The 3dπ level of NaLi¹³⁺ at R = 0.3 bohr

An electron in ℝ³ has H = −½Δ − 11/r_A − 3/r_B in atomic units, with A and B fixed 0.3 apart. In ξ = (r_A+r_B)/0.3 and η = (r_B−r_A)/0.3, 3dπ has axial angular momentum m = 1, no node in ξ and one node in η. We enclose the 3dπ eigenvalue E.

Bounds are rounded outwards (lower ones down, upper ones up). Gaps and percentages come from the printed numbers, unless stated otherwise.

At R = 0 the level is the 3d state of charge 14, at −98/9. 2pπ and 3dπ never cross, so at large R they end at −121/8 (n = 2 on A) and −121/18 (n = 3 on A), 3dπ with parabolic numbers n₁ = 0, n₂ = 1. The united-atom series −98/9 − (308/135)R² estimates −11.094, without proof.

With E = −(200/9)p², 2r_Ar_B(H−E) splits into
X = −∂(ξ²−1)∂ + 1/(ξ²−1) + p²(ξ²−1) − 4.2ξ on ξ > 1 and Y = −∂(1−η²)∂ + 1/(1−η²) + p²(1−η²) − 2.4η on |η| < 1.
Let α be X's lowest eigenvalue, and β Y's second. Both grow with p, and they cancel at the p of 3dπ. So any p and λ with α ≥ λ ≥ −β prove E ≥ −(200/9)p², and the reverse inequalities prove the reverse.

For a lower bound take p = 0.705 and λ = −6.35, and put ν = 4.2/2p = 140/47 and x = 1.41(ξ−1). Expand in Laguerre functions, f = √x e^(−x/2) Σ cₖLₖ⁽¹⁾(x), whose squared norms go as the binomials C(k+1,1). X is the diagonal 2.82(k+1) − ν(ν−1) − 4.2, plus D†D with D = x d/dx + x/2 − 93/47, minus 0.705/(x+2.82). D†D is a sum of squares that link neighbouring k. The last term is −1/4 plus more squares, since f²x/(x+2.82) is the minimum of (f−d)² + xd²/2.82 over a second series d with coefficients dₖ. Dropping the squares that reach k ≥ 3 can only lower X + 6.35. It leaves a diagonal tail ≥ 7.28 and this form, exact in the proof and rounded here:
−1.174c₀² + 3.292c₁² + 13.40c₂² + (1.479c₀ + 2c₁)² + 2(0.4787c₁ + 3c₂)² + 0.25(c₀ − d₀)² + 0.5(c₁ − d₁)² + 0.75(c₂ − d₂)² + 0.1773(d₀ − d₁)² + 0.5319(d₁ − d₂)².
Gaussian elimination, here and below on the exact form, gives the pivots 0.427 (d₀), 1.12 (c₀), 1.13 (d₁), 0.370 (c₁), 1.00 (d₂), 9.83 (c₂). Each negative one counts an eigenvalue under λ, and with no negative pivot, α ≥ −6.35.

On series Σ (2l+1)uₗPₗ⁽¹⁾(η) of associated Legendre functions, Y − 6.35 has the form Σ C(l+1,2)[(2l+1)(l²+l−8.75)uₗ² + 2.4(l+2)(uₗ−uₗ₊₁)² + 0.497025(l+2)(l+3)(uₗ−uₗ₊₂)²/(2l+3)]. Dropping the squares that reach l ≥ 6 leaves a tail ≥ 33.25 and this symmetric 5×5 band matrix:
l | diagonal | to l+1 | to l+2 | pivot
1 | −11.86 | −7.2 | −1.193 | −11.9
2 | −0.9898 | −28.8 | −4.260 | 3.38
3 | 248.4 | −72 | −9.941 | 15.5
4 | 1233 | −144 | – | 484
5 | 3660 | – | – | 3560
With one negative pivot, β ≥ 6.35 and E ≥ −(200/9)(0.705)² ≥ −11.045.

For an upper bound keep every square, but set the coefficients with k ≥ 3 or l ≥ 6 to zero, which can only raise α and β. At p = 0.702, λ = −6.38 and ν = 350/117, X + 6.38 gives
−1.219c₀² + 3.177c₁² + 13.19c₂² + (1.491c₀ + 2c₁)² + 2(0.4915c₁ + 3c₂)² + 3(−0.5085c₂)² + 0.25(c₀ − d₀)² + 0.5(c₁ − d₁)² + 0.75(c₂ − d₂)² + 0.1781(d₀ − d₁)² + 0.5342(d₁ − d₂)² + 1.068d₂²,
which is about −3.3 at (d₀, c₀, d₁, c₁, d₂, c₂) = (10, 18, −1, −7, 0, 1), so α < −6.38. Y − 6.38 gives Σ C(l+1,2)[(2l+1)(l²+l−8.78)uₗ² + 2.4(l+2)(uₗ−uₗ₊₁)² + 0.492804(l+2)(l+3)(uₗ−uₗ₊₂)²/(2l+3)]:
l | diagonal | to l+1 | to l+2 | pivot
1 | −11.96 | −7.2 | −1.183 | −12.0
2 | −1.476 | −28.8 | −4.224 | 2.86
3 | 247.1 | −72 | −9.856 | −28.7
4 | 1249 | −144 | – | 1691
5 | 3939 | – | – | 3936
With 2 negative pivots, β < 6.38 and E < −10.951.

Keeping N Laguerre and L Legendre terms, and tuning p, gives these bounds on E. The spreads are the distances between the two bounds on α, and on β, at the true p.
N | L | α spread | β spread | lower | upper | gap/(−E) | time
0 | 0 | – | – | −19.2 | none | – | 5 ms
2 | 3 | 0.06 | 0.3 | −11.57 | −10.96 | 5.5% | 7 ms
3 | 5 | 0.0008 | 0.0001 | −11.0198 | −11.0184 | 0.013% | 8 ms
4 | 7 | 5×10⁻⁵ | 4×10⁻⁹ | −11.019071 | −11.018995 | 0.00069% | 7 ms
5 | 7 | 6×10⁻⁶ | 4×10⁻⁹ | −11.0190393 | −11.0190305 | 8.0×10⁻⁵% | 7 ms
6 | 7 | 1×10⁻⁶ | 4×10⁻⁹ | −11.0190358 | −11.0190343 | 1.4×10⁻⁵% | 7 ms
8 | 7 | 4×10⁻⁸ | 4×10⁻⁹ | −11.019035107 | −11.019035035 | 6.5×10⁻⁷% | 8 ms
The first row, with no squares, solves 4p + 2.1/p − 4.41/p² = 0.85. With long cuts but one whole group of squares omitted, the bound is −16.1 without 2.4(1−η) (46% too low), −12.6 without D†D (14% too low), −11.49 without p²(1−η²) (4.3% too low) and −11.22 without the differences of the dₖ (1.8% too low). The estimate −11.094 was 0.68% too low.

Uncertified, the eigenfunctions of X and Y for 3dπ have ⟨ξ⟩ = 3.656, ⟨ξ²⟩ = 15.67, ⟨η⟩ = −0.051 and ⟨η²⟩ = 0.404. So ⟨1/r_A⟩ = (20/3)(3.656 − 0.051)/(15.67 − 0.404) = 1.57, ⟨1/r_B⟩ = (20/3)(3.656 + 0.051)/(15.67 − 0.404) = 1.62. Their unrounded values give ⟨−½Δ⟩ = 11.1 and, by the virial theorem, dE/dR = −0.43.

Changing the number of η nodes from 1, cuts that reach a gap of 0.01% before rounding give:
level | ξ, η nodes | p | N | L | E
2pπ | 0, 0 | 1.0 | 3 | 5 | [−22.007, −22.005]
3dπ | 0, 1 | 0.70 | 4 | 5 | [−11.020, −11.018]
4fπ | 0, 2 | 0.53 | 4 | 6 | [−6.1683, −6.1681]
5gπ | 0, 3 | 0.42 | 5 | 6 | [−3.9317, −3.9314]
6hπ | 0, 4 | 0.35 | 6 | 7 | [−2.7261, −2.7260]